Cutting linear [3]phenylene into fragments: lower bounds in the Hubbard model

The molecule is C₁₈H₁₀, with the SMILES C1=CC=C2C(=C1)C1=CC3=C4C=CC=CC4=C3C=C21. Its 18 carbons, numbered in that order, have one π orbital each, and the 22 bonds are 1–2–3–4–5–6, 7–8–…–18, 1–6, 4–18, 5–7, 7–18, 9–16 and 10–15. The Hamiltonian is H = −t Σ hᵢⱼ + U Σ nᵢ↑nᵢ↓, where hᵢⱼ = Σσ (c†ᵢσ cⱼσ + h.c.) hops along a bond. Here t = 1 and U = 4, so energies are in units of t.

We bound E₀, the lowest energy of this finite lattice model with 18 π electrons, using interacting pieces of at most six atoms.

Bounds are rounded outwards (lower ones down, upper ones up), unless marked “about”. Gaps and percentages come from the printed numbers.

From above, the best determinant found, which breaks spin symmetry with |n↑ − n↓| up to 0.77, gives −9.907 and a matrix-product state of bond dimension 200 gives E₀ ≤ −11.902, with a hopping energy of −20.1. For a lower bound, put xᵢ = nᵢ − 1 and qᵢ = xᵢ²/2. Since Σxᵢ = 0, the on-site terms equal 4Σqᵢ. If H is cut into pieces, E₀ is at least the sum of their lowest eigenvalues, each taken over all electron numbers N and spins S (Anderson's bound).

Start with the bonds. Each term is shared equally among those of the 22 pieces that contain it. Like pieces share a row.

piece | how many | N, S | energy ≥
−h₁₂ + 2(q₁ + q₂) | 6 | 2, 0 | −1.2361
−h₃₄ + 2q₃ + (4/3)q₄ | 8 | 2, 0 | −1.3334
−h₄₅ + (4/3)(q₄ + q₅) | 8 | 2, 0 | −1.4416

So E₀ ≥ −6×1.2361 − 8×1.3334 − 8×1.4416 = −29.6166. The pieces' ground states disagree: ⟨q₄⟩ is 0.154 in {3, 4} but 0.171 in {4, 18} (the symmetry-averaged trial state has 0.120). Moving a little of a term to the piece where it contributes the higher energy raises the sum.

The next table tunes the shares, then adds a free-electron piece that spans the whole graph (its minimum is −Σ|one-electron levels|), and then lets overlapping pieces trade terms Sᵢ·Sⱼ, xᵢxⱼ and longer hops that cancel in the sum.

pieces | how many | atoms in each | equal | tuned | free piece | trades | gap/hopping energy | seconds
bonds | 22 | 2 | −29.62 | −29.54 | −20.88 | −20.88 | 45% | 0.4
stars (an atom and its neighbours) | 18 | 3–4 | −17.33 | −15.04 | −15.04 | −15.02 | 16% | 0.9
connected triples | 34 | 3 | −19.48 | −17.86 | −16.62 | −16.59 | 23% | 1.2
squares and hexagons | 5 | 4–6 | −16.02 | −15.33 | −15.23 | −15.11 | 16% | 2.7
connected sets of four | 56 | 4 | −18.90 | −14.76 | −14.76 | −14.14 | 11% | 5.8
bonds with all their neighbours | 22 | 4–6 | −16.78 | −14.21 | −14.21 | −13.37 | 7.3% | 14

For the bonds with all their neighbours, the three steps remove 53%, 0% and 17% of the equal shares' gap. The stars end above the squares and hexagons, although the latter have up to six atoms. Without the free piece, the tuned bonds do worse than simply dropping U, which gives about −25.01.

Here is a whole certificate on the bonds with all their neighbours, with the shares from the column “tuned” rounded. Two pieces are left with no terms. Copies are images under the symmetries of H. A piece's slack is its mean in the symmetry-averaged trial state less its bound.

piece | copies | N, S | energy ≥ | slack
−0.5h₁₂ − 0.7h₂₃ − 0.2h₃₄ + 0.7q₁ + 3q₂ + 2q₃ − 0.2q₄ | 4 | 3, 1/2 or 5, 1/2 | −0.965 | 0.116
−0.3h₁₆ − 0.1(h₄₅ + h₅₇) − 0.5h₅₆ + 0.3q₁ + 1.3q₅ + 1.8q₆ | 4 | tie, 4 to 6 electrons | −0.690 | 0.104
−0.2(h₃₄ + h₄,₁₈ + h₅₆ + h₅₇) − 0.3h₄₅ − 0.1h₇,₁₈ + 0.1(q₃ + q₆) + 1.3(q₄ + q₅) + 0.2(q₇ + q₁₈) | 2 | 6, 0 | −0.756 | 0.150
−0.1(h₃₄ + h₅₇) − 0.2(h₄₅ + h₇,₁₈ + h₁₇,₁₈) − 0.3h₄,₁₈ + 0.1(q₃ + q₁₇) + 1.2q₄ + 0.2(q₅ + q₇) + 1.3q₁₈ | 4 | 6, 0 | −0.648 | 0.144
−0.1(h₄₅ + h₇₈ + h₁₇,₁₈) − 0.2(h₄,₁₈ + h₅₇) − 0.3h₇,₁₈ + 0.2(q₄ + q₅) + q₇ + q₁₈ + 0.1(q₈ + q₁₇) | 2 | 6, 0 | −0.593 | 0.134
−0.1(h₄,₁₈ + h₇,₁₈) − 0.3h₁₆,₁₇ − 0.4h₁₇,₁₈ + 0.2q₁₆ + 1.8q₁₇ + 1.1q₁₈ | 4 | tie, 4 to 6 electrons | −0.609 | 0.105

So E₀ ≥ −4×0.965 − 4×0.690 − 2×0.756 − 4×0.648 − 2×0.593 − 4×0.609 = −14.346. The slacks of all copies add up to 2.444, which is this certificate's gap, and 24% of that lies in the piece on {3, 4, 5, 7, 17, 18} and its images. The best entry in the table of all the cuts gives −13.37 ≤ E₀ ≤ −11.902.